C–H stretches of (E)-acetaldoxime with 3 quanta

In (E)-acetaldoxime (SMILES C/C=N/O), with the dihedral C–N–O–H near 180°, take 3 C–H bonds that share their C atom, namely those of the CH₃ group, and no other motion. With Δrᵢ a bond's extension and Morse parameters a = (1.92, 1.94, 1.94) Å⁻¹, let xᵢ = aᵢΔrᵢ ∈ ℝ, pᵢ = −i∂/∂xᵢ and yᵢ = 1 − exp(−xᵢ). Masses, angles and B3LYP/def2-SVP force constants, rounded, give in cm⁻¹

H = 66.8p₁² + 68.2(p₂² + p₃²) − 3.39(p₁p₂ + p₁p₃) − 3.06p₂p₃ + 36800y₁² + 34800(y₂² + y₃²) + 220(y₁y₂ + y₁y₃) + 530y₂y₃.

With eigenvalues E₀ ≤ E₁ ≤ … counted by multiplicity, enclose the cluster E₁₀ to E₁₉, in which the bonds share 3 quanta. All claims are about this model, not about experiment.

Bounds, including derived ones and the highest Ritz value, are rounded outwards (lower ones down, upper ones up), and the fraction paid for each cross term is rounded up. Percentages come from the printed numbers.

Uncoupled, the Morse levels are 3135.755(v + ½) − 66.8(v + ½)² for bond 1 and 3081.143(v + ½) − 68.2(v + ½)² for bonds 2, 3. In products of those states the cluster's diagonal energies are 13205.6 for |300⟩; 13416.5 for |210⟩, |201⟩; 13356.6 for |120⟩, |102⟩; 13494.1 for |111⟩; 13025.9 for |030⟩, |003⟩; 13300.8 for |021⟩, |012⟩. Moving one quantum gives elements such as ⟨300|H|210⟩ = −51.7, ⟨210|H|201⟩ = −21.3, ⟨210|H|120⟩ = −59.7, ⟨210|H|111⟩ = −43.7 and ⟨120|H|111⟩ = −29.1; for harmonic bonds 1 and 2 with a single quantum it would be −1.695·23.03 + 110/23.03 = −34.3, where 23.03 is the geometric mean of √(36800/66.8) and √(34800/68.2). The eigenvalues of this block are the usual local-mode estimate, and are not bounds.

To count levels, pay for each cross term out of its two squares (2|ab| ≤ a² + b²). That leaves (0.948, 0.951, 0.951) of the pᵢ² terms and (0.992, 0.988, 0.988) of the yᵢ² terms, so H is at least a sum of Morse oscillators with levels 3040.900(v + ½) − 63.3264(v + ½)² for bond 1 and 2986.624(v + ½) − 64.8582(v + ½)² for bonds 2, 3. It gives E₁₀ ≥ 12640.3, which is 367 too low. But it has just 20 states with at most 3 quanta, and the lowest of the others, |004⟩, proves E₂₀ ≥ 15108.1.

That is 1570 above the highest Ritz value in those 20 products, 13538.43, so Temple's inequality, with that Ritz vector's variance, gives E₁₉ ≥ 13529.68. For the other levels it would divide by spacings inside the cluster. Lehmann's method needs only the outer gap: if (H − λ)(H − 15108.1) is negative on a j-dimensional space, then E_(20−j) > λ. The table gives the distance between Lehmann's and Ritz's bounds before rounding (but with their floating-point margins), for three levels and for the widest in the cluster, which is also given relative to the cluster's spread of 529.

quanta in the basis | functions | E₀ | E₁₀ | E₁₉ | widest | widest/spread | time
≤ 3 | 20 | 0.0041 | 9.0 | 8.7 | 15 | 2.8% | 50 ms
≤ 5 | 56 | 5.1×10⁻⁵ | 1.5 | 1.3 | 2.3 | 0.43% | 100 ms
≤ 7 | 120 | 1.8×10⁻⁶ | 0.031 | 0.026 | 0.037 | 0.0070% | 200 ms
≤ 9 | 220 | 8.5×10⁻⁷ | 0.0013 | 0.00076 | 0.0013 | 0.00025% | 800 ms

The best enclosures are 4597.73607 ≤ E₀ ≤ 4597.73608 and the following. The last column is the Ritz state's weight on products with all quanta in one bond, uncertified.

level | enclosure | block's eigenvalue | which is | weight
E₁₀ | [13007.0559, 13007.0573] | 13010.19 | too high | 0.93
E₁₁ | [13010.5463, 13010.5477] | 13013.58 | too high | 0.96
E₁₂ | [13171.3289, 13171.3302] | 13174.72 | too high | 0.81
E₁₃ | [13235.3692, 13235.3706] | 13239.11 | too high | 0.11
E₁₄ | [13312.5308, 13312.5321] | 13315.48 | too high | 0.04
E₁₅ | [13327.9628, 13327.9640] | 13331.22 | too high | 0.09
E₁₆ | [13357.8231, 13357.8241] | 13360.19 | too high | 1×10⁻⁶
E₁₇ | [13441.9677, 13441.9687] | 13444.13 | too high | 0.05
E₁₈ | [13470.6609, 13470.6617] | 13472.56 | too high | 0.002
E₁₉ | [13536.0040, 13536.0049] | 13538.14 | too high | 0.01

The same calculation encloses the lower clusters. The lowest 3 levels of a cluster span [120.77, 120.78] with 1 quantum, [112.61, 112.62] with 2 and [164.27, 164.28] with 3.

Gaps and ratios use the printed bounds unless stated. Intermediate decimals and uncertified values are each rounded from full precision.